Slowest relaxation of a stirred mixture of 2 species

N particles react by
2A ⇌ A + B, k = 2 forward, 1 back
2A ⇌ 2B, k = 4 forward, 1 back
A + B ⇌ 2B, k = 2 forward, 1 back
at rates k·nn′/N, or k·n(n − 1)/N for like reactants. Bound the master equation's least nonzero decay rate Δ, over all compositions, as N → ∞.

All bounds are rounded outwards (lower ones down, upper ones up). The percentage width comes from the printed bounds.

Write dp/dt = −Hp/N. Detailed balance holds at A:B = 1:2, so H is similar to a sum of positive terms hᵢⱼ, one for each pair of particles. Two particles: H = [[12,−1,−2], [−4,3,−2], [−8,−2,4]] on AA,AB,BB. So a pair term has norm at most 13.773.

Upper bounds. The fractions obey a′ = −10a² − ab + 3b², b′ = 10a² + ab − 3b². Near an equilibrium, linear observables are eigenfunctions up to an error of order 1/√N, so each nonzero eigenvalue x of the linearized dynamics is at least Δ. Its matrix is minus the Jacobian. For example, by composition A:B,
1:2 has [[22,−11], [−22,11]]/3, x(x − 11) = 0, so Δ ≤ 11.

Lower bounds. H² sums products of pair terms that coincide (≥ 0), share one particle (T) or are disjoint (R ≥ 0). If T + tR ≥ κH for n particles and some fixed t, averaging over the n-subsets of N particles gives T + tR(n − 3)/(N − 3) ≥ κH(N − 2)/(n − 2). For large N the left side is at most H², so Δ ≥ κ/(n − 2). For n = 3, κ is the least generalized eigenvalue away from the zero mode. On the class of connected states on which H acts:
AAA,AAB,ABB,BBB: H = [[36,−2,−2,0], [−12,18,−4,−6], [−24,−8,10,−6], [0,−8,−4,12]], T = [[876,−70,−54,24], [−420,230,−36,−66], [−648,−72,134,−66], [192,−88,−44,108]], 5κ³ − 226κ² + 3017κ − 12336 = 0, κ = 8.317
So Δ ≥ 8.31.
For n = 4, t = 1, κ is the least generalized eigenvalue away from the zero mode. On the class of connected states on which H acts:
AAAA,AAAB,AABB,ABBB,BBBB: H = [[72,−3,−2,0,0], [−24,45,−6,−6,0], [−48,−18,28,−9,−12], [0,−24,−12,21,−12], [0,0,−8,−6,24]], T + R = [[4368,−282,−152,36,24], [−2256,1806,−268,−252,144], [−3648,−804,924,−210,−336], [1152,−1008,−280,606,−360], [384,288,−224,−180,528]], κ = 18.89
So Δ ≥ 9.44.

Lower bounds on Δ as n grows. Knabe's version uses only the n-particle gap ε and the pair term's norm, and the other columns are κ/(n − 2):
n | largest matrix | gap ε of H ≥ | Knabe (ε − 13.773)/(n − 2) | t = 0 | t = 1 | t = 100 | seconds
3 | 4 | 14.91 | 1.137 | 8.31 | 8.31 | 8.31 | 0.01
4 | 5 | 28.26 | 7.2435 | 8.46 | 9.44 | 10.967 | 0.02
5 | 6 | 41.29 | 9.17 | 8.54 | 9.97 | 10.984 | 0.01
7 | 8 | 64 | 10.0454 | 8.61 | 10.39 | 10.9926 | 0.01
10 | 11 | 97.23 | 10.4 | 8.64 | 10.62 | 10.9958 | 0.01
15 | 16 | 152.3 | 10.6 | 8.66 | 10.77 | 10.9975 | 0.02
25 | 26 | 262.4 | 10.8 | 8.66 | 10.87 | 10.9986 | 0.02

So 10.9986 ≤ Δ ≤ 11, a width of 0.013% of the upper bound. A worst state (uncertified) at n = 25, t = 100 has mean composition 35:65%, against 33:67% for the best equilibrium above.